Spin-3/2 Ising model on the fcc lattice, with J₁, h and D

The infinite fcc lattice consists of the integer points (x, y, z) with x + y + z even, with metric R² = x² + y² + z². Each site has a doubled spin S = ±1 or ±3, and H = Σ J SᵢSⱼ + Σ D Sᵢ² − Σ h Sᵢ, counting each pair once, with couplings labelled by symmetry class.

class | R² | example | pairs per site
1 | 2 | (0,0,0) to (1,1,0) | 6

Bound the ground-state energy per site, E₀, for (J₁, h, D) = (3, 66, 7), (1, 26, 1), (3, 14, 7), (3, 4, 7), (3, 30, 5), (4, 55, 3) and (−5, 1, 1).

With spatial averages M = ⟨S⟩, Q = ⟨S²⟩ and C = ⟨SᵢSⱼ⟩, the energy per site is E = 6J₁C₁ − hM + DQ. An inequality that holds in every state of a small cluster can be averaged over all the cluster's symmetry images. That makes it a linear constraint on these moments in any configuration, periodic or not. Below, a, b, c, … are the values on a cluster's sites, in order, and brackets give the classes of their pairs. Each step adds a constraint that the last optimum violates, and minimizes E again. The steps were picked from a wider search, with the final certificate known.

For (3, 66, 7), E = −66M + 7Q + 18C₁. Term by term, E ≥ −353 at the moments (M, Q, C₁) = (3, 1, −9).
On the site a (0,0,0), ⟨(a−2)²⟩ = 4 − 4M + Q ≥ 1, as the sum is odd, so L₁ = 3 − 4M + Q ≥ 0. It was −8 at the last optimum; now linear programming gives E ≥ −297 at (3, 9, −9).
On (0,0,0), (1,1,0) [in class 1], (a+b−3)² ≥ 1 gives L₂ = 4 − 6M + Q + C₁ ≥ 0. It was −14; now E ≥ −143 at (2/3, 9, −9).
On the sites of L₂, (a+b−1)² ≥ 1 gives L₃ = −2M + Q + C₁ ≥ 0. It was −4/3; now E ≥ −129 at (1, 9, −7).
On the sites of L₂, −3a − 3b + ab ≥ −9 in all 4² states, so L₄ = 9 − 6M + C₁ ≥ 0. It was −4; now E ≥ −99 at (0, 9, −9).
On the regular tetrahedron a (0,0,0), b (1,1,0), c (1,0,1), d (0,1,1) [all pairs in class 1], ⟨(a+b+c+d−5)²⟩ = 25 − 40M + 4Q + 12C₁ ≥ 1, so L₅ = 6 − 10M + Q + 3C₁ ≥ 0. It was −12; now E ≥ −43 at (2, 5, 3).
On the sites of L₅, ⟨(a+b+c+d−7)²⟩ = 49 − 56M + 4Q + 12C₁ ≥ 1, so L₆ = 12 − 14M + Q + 3C₁ ≥ 0. It was −2; now E ≥ −42 at (3/2, 3, 2).
The certificate is E + 42 = L₁ + (11/2)L₅ + (1/2)L₆, in which no term is negative. From above, a search of periodic cells suggests S = +3 at (0,0,0); otherwise S = +1, with periods (2,0,0), (0,2,0), (0,0,2) (4-site cell). Per cell SᵢSⱼ sums to 48 over 24 pairs, which matches the optimum, so E₀ = −42.
Relative to the ordering energy (a uniformly random configuration’s energy minus this one’s), 35 + 42 = 77, the gap went 404%, 331%, 131%, 113%, 74%, 1.3%, 0, and dropping one constraint reopens it to 40% (L₅) or 1.3% (L₆). Dropping just L₁ costs nothing. For general couplings the multipliers are D − 2J₁ on L₁, (20J₁ − h + 4D)/4 on L₅ and (h − 12J₁ − 4D)/4 on L₆. Varying h alone, the proof holds for 64 ≤ h ≤ 88. Below 64 the structure is beaten by S = +1 everywhere, with moments (1, 1, 1). Above 88 it is beaten by S = +3 where y ≡ 0 mod 2; otherwise S = +1 (2-site cell), with moments (2, 5, 11/3).

For (1, 26, 1), E = −26M + Q + 6C₁. With L₁ to L₆, E ≥ −30 at (3/2, 9, 0).
The certificate is E + 30 = (9/4)L₄ + (5/4)L₅ + (1/4)(9 − Q). Take S = −3 at (0,0,0); otherwise S = +3, with periods (2,0,0), (0,2,0), (0,0,2) (4-site cell). Per cell SᵢSⱼ sums to 0 over 24 pairs, which matches the optimum, so E₀ = −30.
Relative to the ordering energy, 5 + 30 = 35, dropping one constraint reopens the gap to 11% (L₅). Dropping just L₄ costs nothing. The simpler choice of S = +3 where y ≡ 0 mod 2; otherwise S = +1 (2-site cell) has moments (2, 5, 11/3), so the certificate's nonzero terms are L₄ = 2/3, L₅ = 2 and 9 − Q = 4, and it lies (9/4)·(2/3) + (5/4)·2 + (1/4)·4 = 5 above the lower bound.

For (3, 14, 7), E = −14M + 7Q + 18C₁. With L₁ to L₆, E ≥ −99 at (−3/2, 6, −9).
On (0,0,0), (1,1,0), (1,0,1) [all pairs in class 1], (a+b+c)² ≥ 1 gives L₇ = −1 + 3Q + 6C₁ ≥ 0. It was −37; now E ≥ −89/5 at (1/5, 9, −13/3).
On the sites of L₅, ⟨(a+b+c+d−1)²⟩ = 1 − 8M + 4Q + 12C₁ ≥ 1, so L₈ = −2M + Q + 3C₁ ≥ 0. It was −22/5; now E ≥ 0 at (3/4, 3/2, 0).
The certificate is E = (3/2)L₃ + (11/2)L₈. Take S = −1 at (0,0,0); otherwise S = +1, with periods (2,0,0), (0,2,0), (0,0,2) (4-site cell). Per cell SᵢSⱼ sums to 0 over 24 pairs, and the moments are (1/2, 1, 0), so E₀ = 0.
Relative to the ordering energy, 35, the gap went 283%, 51%, 0, and dropping one constraint reopens it to 1.4% (L₃) or 51% (L₈). The simpler choice of S = −1 where y ≡ 0 mod 2; otherwise S = +1 (2-site cell) has moments (0, 1, −1/3), so the certificate's nonzero term is L₃ = 2/3, and it lies (3/2)·(2/3) = 1 above the lower bound.

For (3, 4, 7), E = −4M + 7Q + 18C₁. With L₁ to L₈, E ≥ −7 at (−2, 9, −13/3).
On the sites of L₅, ⟨(a+b+c+d+1)²⟩ = 1 + 8M + 4Q + 12C₁ ≥ 1, so L₉ = 2M + Q + 3C₁ ≥ 0. It was −8; now E ≥ 1 at (0, 1, −1/3).
The certificate is E − 1 = L₇ + 3L₈ + L₉. Take S = −1 where y ≡ 0 mod 2; otherwise S = +1 (2-site cell). Per cell SᵢSⱼ sums to −4 over 12 pairs, which matches the optimum, so E₀ = 1.
Relative to the ordering energy, 35 − 1 = 34, the gap went 24%, 0, and dropping one constraint reopens it to 18% (L₈) or 24% (L₉). Dropping just L₇ costs nothing. As M = −(1/4)L₈ + (1/4)L₉, any configuration within ε of E₀ has −(1/12)ε ≤ M ≤ (1/4)ε.

For (3, 30, 5), E = −30M + 5Q + 18C₁. With L₁ to L₉, E ≥ −45/2 at (3/4, 9, −5/2).
On the sites of L₅, ⟨(a+b+c+d−3)²⟩ = 9 − 24M + 4Q + 12C₁ ≥ 1, so L₁₀ = 2 − 6M + Q + 3C₁ ≥ 0. It was −1; now E ≥ −18 at (1/2, 9, −8/3).
On the regular tetrahedron a (0,0,0), b (1,1,0), c (1,0,1), d (0,1,1), add these lines, whose means follow the arrows:
  −3(a + b + c + d) → −12M
  ab + ac + ad + bc + bd + cd → 6C₁
Over 4⁴ states the least sum is −18, so L₁₁ = 3 − 2M + C₁ ≥ 0. It was −2/3; now E ≥ −16 at (1/2, 7, −2).
The certificate is E + 16 = (3/2)L₈ + (7/2)L₁₀ + 3L₁₁. Take S = −3 at (0,0,0); S = −1 at (1,0,1); otherwise S = +3, with periods (2,0,0), (0,2,0), (0,0,2) (4-site cell). Per cell SᵢSⱼ sums to −48 over 24 pairs, which matches the optimum, so E₀ = −16.
Relative to the ordering energy, 25 + 16 = 41, the gap went 16%, 4.9%, 0, and dropping one constraint reopens it to 3.7% (L₈), 8.5% (L₁₀) or 4.9% (L₁₁). For general couplings the multipliers are (12J₁ − h)/4 on L₈, (h + 4D − 12J₁)/4 on L₁₀ and 6J₁ − 3D on L₁₁. Varying h alone, the proof holds for 16 ≤ h ≤ 36. Below 16 the structure is beaten by S = −3 where y ≡ 0 mod 2; otherwise S = +3 (2-site cell), with moments (0, 9, −3). Above 36 it is beaten by S = −3 at (0,0,0); S = +1 at (1,1,0); otherwise S = +3, with periods (2,0,0), (0,2,0), (0,0,2) (4-site cell), with moments (1, 7, −1).

For (4, 55, 3), E = −55M + 3Q + 24C₁. With L₁ to L₁₁, E ≥ −58 at (1, 7, −1).
The certificate is E + 58 = (7/4)L₅ + (5/4)L₁₀ + 15L₁₁. Take S = −3 at (0,0,0); S = +1 at (1,1,0); otherwise S = +3, with periods (2,0,0), (0,2,0), (0,0,2) (4-site cell). Per cell SᵢSⱼ sums to −24 over 24 pairs, which matches the optimum, so E₀ = −58.
Relative to the ordering energy, 15 + 58 = 73, dropping one constraint reopens the gap to 2.4% (L₅), 1.7% (L₁₀) or 14% (L₁₁). As C₁ = −1 − (1/2)L₅ + (1/2)L₁₀ + L₁₁, any configuration within ε of E₀ has −1 − (2/7)ε ≤ C₁ ≤ −1 + (2/5)ε.

For (−5, 1, 1), E = −M + Q − 30C₁. With L₁ to L₁₁, E ≥ −270 at (1, 1, 9).
On the sites of L₂, (b−a+1)² ≥ 1 gives L₁₂ = Q − C₁ ≥ 0. It was −8; now E ≥ −264 at (3, 9, 9).
The certificate is E + 264 = L₁₂ + (3 − M) + 29(9 − C₁). Take S = +3 everywhere. Per cell SᵢSⱼ sums to 54 over 6 pairs, which matches the optimum, so E₀ = −264.
Relative to the ordering energy, 5 + 264 = 269, the gap went 2.2%, 0, and dropping one constraint reopens it to 2.2% (L₁₂). For general couplings the multipliers are D on L₁₂, h on (3 − M) and −6J₁ − D on (9 − C₁). Varying D alone, the proof holds for 0 ≤ D ≤ 30.

The searches whose results were kept took 0.4 s.